Moment hierarchy for the spin-1/2 Heisenberg model on a modulated square-octagon lattice, J = (0.3, 1, 0.8)

Spins 1/2 sit on an infinite square-octagon lattice with a periodic pattern of couplings. Its 2D cell has eight sites (A1 to A8), and A6(0,−1) is A6 shifted by (0,−1) cells. Each cell's twelve bonds form three symmetry classes:
class 1, J₁ = 0.3: A1–A8, A2–A3, A4–A5, A6–A7 (making dimers)
class 2, J₂ = 1: A1–A6, A2–A4, A3–A5, A7–A8 (making dimers)
class 3, J₃ = 0.8: A1–A2, A3–A6(0,−1), A4–A8(−1,0), A5–A7(−1,−1) (making dimers)
H = Σ J Sᵢ·Sⱼ counts each bond once, with ħ = 1. Bound the ground-state energy per site, e.

Bounds and proved ranges are rounded outwards (lower ends down, upper ends up), and a tiny safety margin can shift even round values. Gaps and percentages come from the printed numbers.

Let c₁, c₂, c₃ be the means of ⟨S·S⟩ over each class. Then e = 0.15 c₁ + 0.5 c₂ + 0.4 c₃. Squares give a first bound. Their four-spin terms cancel by S×S = iS, and an unbonded pair is given its extreme S·S.
Let S be A1's spin, and L₁ the spin of A8, L₂ the spin of A6 and L₃ the spin of A2. For U = −1.83 S − 0.12 L₁ − 0.5 L₂ − 0.36 L₃ + iS×(0.23 L₁ + L₂ + 0.73 L₃) and V = 0.92 + S·(0.23 L₁ + L₂ + 0.73 L₃),
  0 ≤ U†·U + V² = 3.358075 + 1.5961 S·L₁ + 5.33 S·L₂ + 4.2741 S·L₃ + 0.054075 L₁² + 0.465 L₁·L₂ + 0.33825 L₁·L₃ + L₂² + 1.455 L₂·L₃ + 0.529275 L₃².
On average S·L₁ = c₁, S·L₂ = c₂, S·L₃ = c₃, L₁² = 0.75, L₁·L₂ ≤ 0.25, L₁·L₃ ≤ 0.25, L₂² = 0.75, L₂·L₃ ≤ 0.25 and L₃² = 0.75, so 1.5961 c₁ + 5.33 c₂ + 4.2741 c₃ ≥ −5.11015.
Multiplying by 0.09359 gives e ≥ −0.47826 + R, with the remainder R = 0.00063 c₁ + 0.00117 c₂ − 0.00002 c₃ (rounded away from zero). Since c₁ ≥ −3/4, c₂ ≥ −3/4 and c₃ ≤ 1/4, R ≥ −0.00136. So e ≥ −0.4797.

Any state bounds e from above. These repeat a unit along the given cell vectors, perhaps with commuting or disjoint gates on top, so that interval arithmetic can evaluate them on the infinite lattice.
optimized unit | repeated by | e ≤
eight unentangled spins | (1,0) (0,1) | −0.2625 + 10⁻⁶
eight spins with 12 commuting gates exp(−iθSᶻSᶻ), one a bond, in local axes | (1,0) (0,1) | −0.3946
one 16-site cluster | (1,0) (0,2) | −0.4210
one 16-site cluster joined by three 4-site gates | (1,1) (1,−1) | −0.4253

The matrix ⟨P†Q⟩ over any list of operators is positive semidefinite in every state. A ground state averaged over symmetries keeps its energy, so entries can be equated under translations and 8 point operations, and many vanish or coincide by spin symmetries and time reversal. Optimizing over the remaining entries, or moments, is a semidefinite program, whose dual certificate is verified in interval arithmetic. The list is centred on A1, with 1 included, and reach is the sum of an operator's sites' distances from the centre, in bonds. For example, with A1, A8, A6 as sites 0 to 2, the matrix's real part, summed over components, includes
P \ Q | S₀ | S₁ | S₂ | iS₀×S₁ | iS₀×S₂
S₀ | 3/4 | c₁ | c₂ | −c₁ | −c₂
S₁ | c₁ | 3/4 | ⟨S₁·S₂⟩ | c₁ | 0
S₂ | c₂ | ⟨S₁·S₂⟩ | 3/4 | 0 | c₂
iS₀×S₁ | −c₁ | c₁ | 0 | 3/8 − (1/2)c₁ | (1/2)⟨S₁·S₂⟩
iS₀×S₂ | −c₂ | 0 | c₂ | (1/2)⟨S₁·S₂⟩ | 3/8 − (1/2)c₂

rung | operators added (how many) | moments | e ≥ | relative gap to −0.4253 | uncertified c₁, c₂, c₃ | seconds
1 | Sᵢ to reach 1 (4) | 6 | −0.7876 | 85% | −0.75, −0.75, −0.75 | <0.1
2 | Sᵢ to reach 6 (57) | 128 | −0.7876 | 85% | −0.75, −0.75, −0.75 | <0.1
3 | Sᵢ·Sⱼ on bonds to reach 7 (33) | 228 | −0.5575 | 31% | −0.38, −0.56, −0.55 | 0.1
4 | Sᵢ×Sⱼ on bonds to reach 7 (33) | 425 | −0.4425 | 4.0% | −0.22, −0.52, −0.38 | 0.3
5 | rank-2 SᵢSⱼ on bonds to reach 7 (33) | 425 | −0.4425 | 4.0% | −0.22, −0.52, −0.38 | 0.3
6 | products of spins two steps apart to reach 2 (24) | 743 | −0.4393 | 3.3% | −0.20, −0.54, −0.35 | 0.6
7 | three-spin products to reach 4 (40) | 1307 | −0.4344 | 2.1% | −0.18, −0.55, −0.33 | 2
8 | Sᵢ·Sⱼ on bonds to reach 11 (72); Sᵢ×Sⱼ on bonds to reach 11 (72); rank-2 SᵢSⱼ on bonds to reach 11 (72); products of spins two steps apart to reach 6 (120); three-spin products to reach 7 (96) | 4474 | −0.4321 | 1.6% | −0.17, −0.56, −0.32 | 32
Rank 2 is the symmetric traceless part of the tensor product, and pairs two steps apart get all three products. Three-spin products live on connected triples, as Sᵢ(Sⱼ·Sₖ) and Sᵢ·(Sⱼ×Sₖ). The levels of a two-arm star require c₂ + c₃ ≥ −1, but rungs 1, 2 and 3 have −1.50, −1.50 and −1.11. Rung 4 has −0.90.

Starting from rung 7's −0.4344, each group of operators is either dropped or extended by one shell, and the extensions' gains were used to choose rung 8:
operators | e ≥ if dropped | next reach (how many) | moments | e ≥ if extended
Sᵢ | −0.4369 | 7 (76) | 1535 | −0.4344
Sᵢ·Sⱼ on bonds | −0.4345 | 9 (51) | 1414 | −0.4343
Sᵢ×Sⱼ on bonds | −0.4385 | 9 (51) | 1521 | −0.4338
rank-2 SᵢSⱼ on bonds | −0.4344 | 9 (51) | 1628 | −0.4344
products of spins two steps apart | −0.4348 | 4 (60) | 1641 | −0.4338
three-spin products | −0.4393 | 5 (52) | 1549 | −0.4342
Dropping three-spin products costs most, 0.0049 or 54% of that rung's gap. Adding Sᵢ·Sⱼ on bonds gained 0.2301 at first, but only 0.0001 of that is lost by dropping them now.

Rung 8 raises the −0.4797 worked out above to −0.4321, with a separate certificate that isn't printed. So −0.4321 ≤ e ≤ −0.4253, which is 0.1628 to 0.1696 below the unentangled state's −0.2625. Quantum Monte Carlo on 800 sites at temperature 1/40 gives an uncertified −0.4274 ± 0.0001, 69% of the way from the lower bound to the upper. Minimizing and maximizing a mean under rung 7 and e ≤ −0.4253 bounds it too.
symmetry-averaged mean | rung 8, uncertified | best trial state | proved range
c₁ | −0.166 | −0.092 | −0.299 to −0.045
c₂ | −0.559 | −0.607 | −0.670 to −0.416
c₃ | −0.319 | −0.271 | −0.473 to −0.177
S·S on A1–A7 (2 steps) | 0.138 | not run | 0.037 to 0.211
S·S on A1–A3 (2 steps) | 0.103 | not run | −0.007 to 0.184
S·S on A1–A5 (3 steps) | −0.102 | not run | −0.213 to 0.015
S·S on A1–A5(1,0) (3 steps) | −0.093 | not run | not run
S·S on A1–A7(−1,0) (4 steps) | 0.130 | not run | not run

At other values of J₁, rung 7 and a state with commuting gates, its repeating unit and angles chosen afresh for each row, give these bounds, beside the rung's uncertified means:
J₁ | e ≥ | e ≤ | relative gap | c₁ | c₂ | c₃ | S·S on A1–A7
−0.3 | −0.4310 | −0.3920 | 9.9% | 0.12 | −0.56 | −0.33 | −0.14
−0.1 | −0.4210 | −0.3811 | 10% | 0.07 | −0.59 | −0.30 | −0.07
0.1 | −0.4213 | −0.3813 | 10% | −0.08 | −0.59 | −0.31 | 0.07
0.5 | −0.4563 | −0.4138 | 10% | −0.26 | −0.52 | −0.33 | 0.19
0.7 | −0.4858 | −0.4386 | 11% | −0.33 | −0.49 | −0.31 | 0.22
1.1 | −0.5660 | −0.5063 | 12% | −0.47 | −0.42 | −0.25 | 0.24